Intermediate Hamiltonians for a Coulomb potential with an exponential well in two dimensions

In the continuum in two dimensions, H = −½∇² + V(r) in atomic units, with V(r) = −1/r − 2e^(−r). Bound the lowest level E with m = 0 and with |m| = 1, by splitting off a solvable Coulomb Hamiltonian H₀ and projecting the rest on N functions. Errors, in brackets, are relative to the binding energy.

Bounds are rounded outwards (lower ones down, upper ones up), and the Sturmians' κ and Z in the safe direction. Errors come from the printed numbers.

Write H = H₀ + W with W > 0. By Cauchy–Schwarz, W ≥ Σ|i⟩(B⁻¹)ᵢⱼ⟨j| for any N functions, where Bᵢⱼ = ⟨i|1/W|j⟩. Bazley takes H₀'s lowest eigenstates, so the levels are bounded below by those of an N×N matrix, but capped at the first level of H₀ that is left out. Ritz's upper bound uses ⟨i|W|j⟩ in place of B⁻¹. Integrals and eigenvalues are enclosed in interval arithmetic, and errors are measured from the middle of a validated node count's interval. The tables give that matrix's lowest eigenvalue, the cap, and the resulting bounds.

For m = 0, −3.31435687 < E < −3.31435686, and the next level is between −0.4511 and −0.4510. The base potential −1.8/r leaves W = 0.8/r − 2e^(−r). H₀'s levels begin −6.48, −0.72 and −0.2592, and its first two reduced radial functions are √r e^(−18r/5) and (1 − 12r/5)√r e^(−6r/5). In the first, ⟨1/W⟩ ≈ 1.3384135, whose inverse 0.747153 replaces ⟨W⟩ = 177264/42025 ≈ 4.21806. For N = 2, with normalized functions, B ≈ [[1.338413, −1.151731], [−1.151731, 9.310265]] and B⁻¹ ≈ [[0.836164, 0.103438], [0.103438, 0.120204]].
N | matrix's lowest | cap | lower | Ritz | lower, next level
1 | −5.733 | −0.72 | −5.74 (73%) | −2.26 (32%) | −0.720 (60%)
2 | −5.646 | −0.2592 | −5.65 (70%) | −2.52 (24%) | −0.598 (33%)
3 | −5.634 | −162/1225 | −5.64 (70%) | −2.55 (23%) | −0.598 (33%)
4 | −5.630 | −0.08 | −5.63 (70%) | −2.57 (22%) | −0.597 (32%)
6 | −5.627 | −162/4225 | −5.63 (70%) | −2.57 (22%) | −0.597 (32%)

Bound Coulomb states are not complete, but the Sturmians Sₙ, which are √r e^(−κr) times Laguerre polynomials orthonormal in the weight 1/r, are. With a base −Z/r, they make H₀ + ½κ² diagonal, with entries κ(n + 0.5) − Z for n = 0, 1, …. Projecting W on Sₙ/r then proves E ≥ −½κ² if that diagonal plus B⁻¹ is positive, and no omitted entry is negative. Any Z ≥ 1.8 keeps W positive, and Z is taken about as large as the omitted entries allow. The Ritz column uses its own κ, at which −½κ² is its result. For N = 1, κ = 2.5766 and Z = 3.8 give the entries −2.5117 and 0.0649, and B⁻¹ ≈ 2.511728 lifts the first to 0.000028. For N = 2, κ = 2.574644 and Z = 6.4 give the entries −5.112678, −2.538034 and 0.03661. Then B ≈ [[0.1953144099, −0.007247723775], [−0.007247723775, 0.2049112650]], and the sum [[0.014000759, 0.18133094], [0.18133094, 2.3485409]] has determinant 4.5×10⁻⁷.
N | κ | Z | lower | Sturmian Ritz | time
1 | 2.5766 | 3.8 | −3.3195 (0.16%) | −3.246 (2.1%) | 40 ms
2 | 2.574644 | 6.4 | −3.314396 (0.0012%) | −3.3114 (0.089%) | 0.1 s
3 | 2.57462923 | 9 | −3.31435784 (0.000029%) | −3.314323 (0.0010%) | 0.2 s
From below, one Sturmian beats the best result with six bound states.

For |m| = 1, −0.580568611 < E < −0.580568610, and the next level is between −0.12233 and −0.12232. With the base −1.8/r, H₀'s levels begin −0.72, −0.2592 and −162/1225, and its first two reduced radial functions are r^(3/2) e^(−6r/5) and (1 − 12r/25)r^(3/2) e^(−18r/25). In the first, ⟨1/W⟩ ≈ 9.67161, whose inverse 0.103395 replaces ⟨W⟩ = 299536/2088025 ≈ 0.143454. For N = 2, with normalized functions, B ≈ [[9.67161, 1.07256], [1.07256, 7.69995]] and B⁻¹ ≈ [[0.105018, −0.0146284], [−0.0146284, 0.131909]].
N | matrix's lowest | cap | lower | Ritz | lower, next level
1 | −0.6166 | −0.2592 | −0.617 (6.3%) | −0.5765 (0.70%) | −0.260 (113%)
2 | −0.6154 | −162/1225 | −0.616 (6.1%) | −0.5765 (0.70%) | −0.1323 (8.2%)
3 | −0.61503 | −0.08 | −0.616 (6.1%) | −0.5765 (0.70%) | −0.1271 (3.9%)
4 | −0.6149 | −162/3025 | −0.615 (5.9%) | −0.5765 (0.70%) | −0.1270 (3.8%)
6 | −0.6147 | −0.0288 | −0.615 (5.9%) | −0.5765 (0.70%) | −0.1270 (3.8%)

The deeper base −8.1/r, tuned for N = 6, has the levels −14.58, −5.2488 and −6561/2450. In its lowest state, ⟨1/W⟩ ≈ 0.0565179, whose inverse 17.6935 replaces ⟨W⟩ ≈ 24.1565. For N = 2, with normalized functions, B ≈ [[0.0565179, −0.0217281], [−0.0217281, 0.173002]] and B⁻¹ ≈ [[18.5912, 2.33495], [2.33495, 6.07354]].
N | matrix's lowest | cap | lower | Ritz | lower, next level
1 | 3.114 | −5.2488 | −5.25 (804%) | 9.6 (1750%) | −5.25 (4190%)
2 | −0.4088 | −6561/2450 | −2.68 (362%) | −0.271 (53%) | −2.68 (2090%)
3 | −0.58404 | −1.62 | −1.62 (179%) | −0.569 (2.0%) | −1.62 (1220%)
4 | −0.58654 | −6561/6050 | −1.085 (87%) | −0.5753 (0.91%) | −1.085 (787%)
6 | −0.58656 | −0.5832 | −0.5866 (1.0%) | −0.5753 (0.91%) | −0.584 (377%)
The cap sets the lower bound on E at N = 1, 2, 3 and 4.

With Sturmians, the entries are κ(n + 1.5) − Z. For N = 1, κ = 1.0819 and Z = 2.7 give the entries −1.07715 and 0.00475, and B⁻¹ ≈ 1.077183 lifts the first to 0.000033. For N = 2, κ = 1.0788 and Z = 3.7 give the entries −2.0818, −1.003 and 0.0758. Then B ≈ [[0.47967521, 0.019305820], [0.019305820, 0.43672236]], and the sum [[0.00665975, −0.0923228], [−0.0923228, 1.29087]] has determinant 0.000073.
N | κ | Z | lower | Sturmian Ritz | time
1 | 1.0819 | 2.7 | −0.5853 (0.81%) | −0.5723 (1.4%) | 50 ms
2 | 1.0788 | 3.7 | −0.5820 (0.25%) | −0.5778 (0.48%) | 0.1 s
3 | 1.0778 | 4.8 | −0.58083 (0.045%) | −0.5786 (0.34%) | 0.3 s
4 | 1.077596 | 5.9 | −0.580607 (0.0066%) | −0.57998 (0.10%) | 0.3 s
6 | 1.07756136 | 8 | −0.58056925 (0.00011%) | −0.580549 (0.0034%) | 0.6 s
From below, one Sturmian beats the best result with six bound states.